Rydberg blockade on a 26-site patch of the triangular lattice, at detuning Δ = 2

26 atoms sit on a triangular grid of spacing 1 (dots are empty):
   .   1   .   .   .
 .   .   2   .   .
   .   3   4   .   .
 5   .   6   .   .
   7   8   9   .   .
 .  10  11  12  13
  14  15  16  17   .
 .   .  18  19  20
   .   .  21   .  22
 .   .  23  24   .
   .   .  25   .   .
 .   .   .  26   .
A radius of 1.9 blockades 80 pairs. No such pair may be doubly excited. In units of half the Rabi frequency, H = −Σ σˣᵢ − Δk on the allowed configurations, where k counts excited atoms and Δ = 2. Bound the lowest energy E₀.

Bounds, including those on Hψ/ψ, ⟨k⟩ and the cliques' levels, are rounded outwards (lower ones down, upper ones up). Widths come from the printed bounds.

Keeping the blockade only inside the cliques {1,2,3}, {4,6,9}, {5,7,8}, {10,11,14,15}, {12,13,16,17}, {18,21,23}, {19,20,22}, {24,25,26} enlarges the space, which can only lower the energy. Each clique is then a superatom whose drive grows as √size, with lowest level −(2 + √(4 + 4×4))/2 > −3.237 and −(2 + √(4 + 4×3))/2 = −3, so E₀ ≥ −2×3.237 − 6×3 = −24.474.

Off-diagonal elements are ≤ 0, so E₀ ≥ min Hψ/ψ for any ψ > 0 (Barta). The N(k) configurations with k excitations leave at most F(k) atoms free to be excited. Take ψ = 0.85ᵏ. Then Hψ/ψ (last column) is lowest for an excited set that leaves the most free:
k | N | such a set | its free atoms | F | −k/0.85 − 2k − 0.85F ≥
0 | 1 | {} | {1…26} | 26 | −22.1
1 | 26 | {1} | {4…26} | 23 | −22.73
2 | 245 | {1,4} | {5,7,8,10…26} | 20 | −23.36
3 | 1086 | {1,4,5} | {10…26} | 17 | −23.98
4 | 2461 | {1,4,5,26} | {10…23} | 14 | −24.61
5 | 2924 | {1,4,5,22,26} | {10…18,21,23} | 11 | −25.24
6 | 1842 | {1,4,5,22,23,26} | {10…17} | 8 | −25.86
7 | 596 | {1,4,5,13,21,22,26} | {10,11,14,15} | 4 | −25.64
8 | 83 | {1,4,5,10,12,18,20,24} | {} | 0 | −25.42
So this ψ gives E₀ ≥ −25.86. From above, ψ = 1.9ᵏ weights the rows by N×3.61ᵏ, mostly k = 4 (3.1%), k = 5 (13.3%), k = 6 (30.2%), k = 7 (35.3%) and k = 8 (17.7%). The unrounded weights give ⟨k⟩ ≥ 6.500, so E₀ ≤ −(2 + 2/1.9)⟨k⟩ ≤ −19.84.

Now let ψ be any function of k. Barta gives E₀ ≥ −25.45 if every ratio r(k) = ψ(k+1)/ψ(k) has F(k)r(k) ≤ 25.45 − 2k − k/r(k−1). Rounding each down:
  r(0) = 25.45/26 → 0.978
  r(1) = (25.45 − 2 − 1/0.978)/23 → 0.975
  r(2) = (25.45 − 4 − 2/0.975)/20 → 0.969
  r(3) = (25.45 − 6 − 3/0.969)/17 → 0.962
  r(4) = (25.45 − 8 − 4/0.962)/14 → 0.949
  r(5) = (25.45 − 10 − 5/0.949)/11 → 0.925
  r(6) = (25.45 − 12 − 6/0.925)/8 → 0.87
  r(7) = (25.45 − 14 − 7/0.87)/4 → 0.851
and finally 25.45 − 16 − 8/0.851 ≈ 0.049 ≥ 0. This is a tridiagonal eigenproblem with squared off-diagonals (k+1)F(k) = 26, 46, 60, 68, 70, 66, 56, 32. Rayleigh's upper bound replaces F(k) by its mean (k+1)N(k+1)/N(k), giving 26, 2²×245/26 ≈ 37.7, 3²×1086/245 ≈ 39.9, 4²×2461/1086 ≈ 36.3, 5²×2924/2461 ≈ 29.7, 6²×1842/2924 ≈ 22.7, 7²×596/1842 ≈ 15.9, 8²×83/596 ≈ 8.91.

Or each excited atom brings its own factor:
atoms | neighbours | factor | true occupation ≈
1, 26 | 1: {2,3} | 1.42 | 0.83
5, 22 | 5: {3,7,8} | 1.16 | 0.78
2, 25 | 2: {1,3,4,6} | 0.68 | 0.01
4, 23 | 4: {2,3,6,9} | 1.04 | 0.45
13, 14 | 13: {9,12,16,17,20} | 0.82 | 0.31
3, 24 | 3: {1,2,4,5,6,8} | 0.68 | 0.001
7, 20 | 7: {5,6,8,10,11,14} | 0.96 | 0.02
6, 21 | 6: {2,3,4,7,8,9,11} | 0.97 | 0.27
10, 17 | 10: {7,8,9,11,14,15,16} | 0.97 | 0.25
9, 18 | 9: {4,6,8,10,11,12,13,16} | 0.97 | 0.04
12, 15 | 12: {8,9,11,13,15,16,17,19} | 0.96 | 0.14
8, 19 | 8: {3,5,6,7,9,10,11,12,15} | 0.82 | 0.02
11, 16 | 11: {6…10,12,14…18} | 0.64 | 0.02
Of the 9264 configurations, none is worse than the first of these three:
  {1,5,6,10,12,18,20,24} excited, none free: −16 − 1/1.42 − 1/1.16 − 3/0.97 − 2/0.96 − 1/0.68 ≥ −24.213
  {1,5,6,10,12,18,20,25} excited, none free: −16 − 1/1.42 − 1/1.16 − 3/0.97 − 2/0.96 − 1/0.68 ≥ −24.213
  {1,5,6,10,13,18,22,25} excited, none free: −16 − 1/1.42 − 2/1.16 − 3/0.97 − 1/0.82 − 1/0.68 ≥ −24.212
So E₀ ≥ −24.213, against −25.86 with one factor.

Barta's and Rayleigh's bounds, each optimized separately, with parameters counted after symmetry and widths relative to the 5.3705 that driving provably gains below −16:
  ψ(k), from the two tridiagonal eigenvalues (8 parameters): [−25.4422, −19.9013], 103%
  a factor per excited atom (13 parameters): [−24.2007, −21.2878], 54%
  × a function of k (20 parameters, 0.2 s): [−23.3512, −21.2908], 38%
  × a factor per free atom (32 parameters, 0.7 s): [−21.9840, −21.3567], 12%
  × pair factors at distance 2 in the blockade graph (87 parameters, 9 s): [−21.6327, −21.3647], 5.0%
  eigenvector (all 9264 configurations): [−21.3706, −21.3705]

Elsewhere ψ(k) gives [−5.60, −4.93] at Δ = −4, [−14.98, −10.94] at Δ = 0 and [−161.59, −160.44] at Δ = 20. For large Δ the ends approach −8Δ − 32/Δ and −8Δ − 8.91/Δ.